A Delsarte–Yudin test of the axes through the tensor product of simplices with 4 and 9 vertices as a ground state of 1/r on ℝP²³

N = 36 undirected axes in ℝ²⁴ act as classical particles. Two at an angle θ have the distance r = sin θ. The energy E sums 1/r over all 630 pairs, and E₀ is its minimum. The candidate is the axes through the tensor products of unit vectors to the vertices of regular simplices of 4 and 9 points.

Bounds are rounded outwards (lower ones down, upper ones up). Unlike other decimals, differences from a bound (also as percentages) use its printed value.

Inner products multiply. Changing a factor contributes −1/3 and −1/8 respectively, in 3 and 8 ways. For axes these inner products are squared.

With t = cos²θ, a pair has f(t) = 1/(1 − t)^(1/2). The zonal polynomials of ℝP²³ are P₁ = (24t − 1)/23, P₂ = (728t² − 156t + 3)/575, P₃ = (1792t³ − 840t² + 84t − 1)/1035, P₄ = (78336t⁴ − 60928t³ + 13440t² − 840t + 7)/30015, P₅ = (1323008t⁵ − 1488384t⁴ + 548352t³ − 76160t² + 3360t − 21)/310155, … Decimals are calculated from unrounded values, and then rounded.
t | partners n | f | P₁ | P₂ | P₃ | P₄ | P₅
1/576 | 24 | 1.0008692 | −1/24 | 197/41472 | −5561/6718464 | 0.00018597 | −4.9631×10⁻⁵
1/64 | 8 | 1.0079053 | −5/184 | 379/294400 | 13/117760 | −0.00010233 | 4.8075×10⁻⁵
1/9 | 3 | 1.0606602 | 5/69 | −433/46575 | 307/754515 | 1933/7293645 | −0.00012950
So E/N = ½ Σ n f = 17.633042. The candidate's structure factors S_k = 1 + Σ n P_k are S₁ = 0, S₂ = 10087/9200, S₃ = 878357/894240, S₄ = 1.0044, S₅ = 0.99880, so it's a 1-design. Any configuration's S_k are sums of squares, and for h = Σ c_k P_k,
2E/N = 36c₀ − h(1) + Σ n (f − h) + Σ_(k≥1) c_k S_k.
A bound needs h ≤ f and c₁, c₂, … ≥ 0.

Interpolating f at its own 1/576, 1/576, 1/64, 1/64, 1/9, 1/9 gives Newton coefficients 1.0008692, 0.50130491, 0.38105315, 0.32220769, 0.31362067, 0.31519032, and h = 1.022976 + 0.57779587 P₁ + 0.47276492 P₂ + 0.38464578 P₃ + 0.23841745 P₄ + 0.0738906 P₅. It proves E₀/N ≥ 17.0283, and misses the candidate by (c₂S₂ + c₃S₃ + c₄S₄ + c₅S₅)/2 ≈ 0.605.

With S₁ = 0 the 35 partners have the mean t = 1/70, so Jensen's inequality suggests a tangent there. At t = 1/70, f = 1.0072203 and f′ = 0.51090885, so the tangent is h = 1.0212095 + 0.48962098 P₁. The slack f − h = (t − 1/70)² f⁽²⁾(ξ)/2 is nonnegative, like every derivative of f. Hence E₀/N ≥ (36c₀ − h(1))/2 ≈ (36 × 1.0212095 − 1.5108305)/2, and
17.62635 ≤ E₀/N ≤ 17.63305.

These bounds differ by 0.00670, which is 2.5% of the 0.269 saved over random positions. Of the slack, 10.9% comes from t = 1/576, under 0.1% from t = 1/64 and 89.1% from t = 1/9. The candidate is not a ground state: numerical descent reaches a verified E/N ≤ 17.62656, which is below the candidate's E/N by 0.00648, or 97% of the gap. So 17.62635 ≤ E₀/N ≤ 17.62656.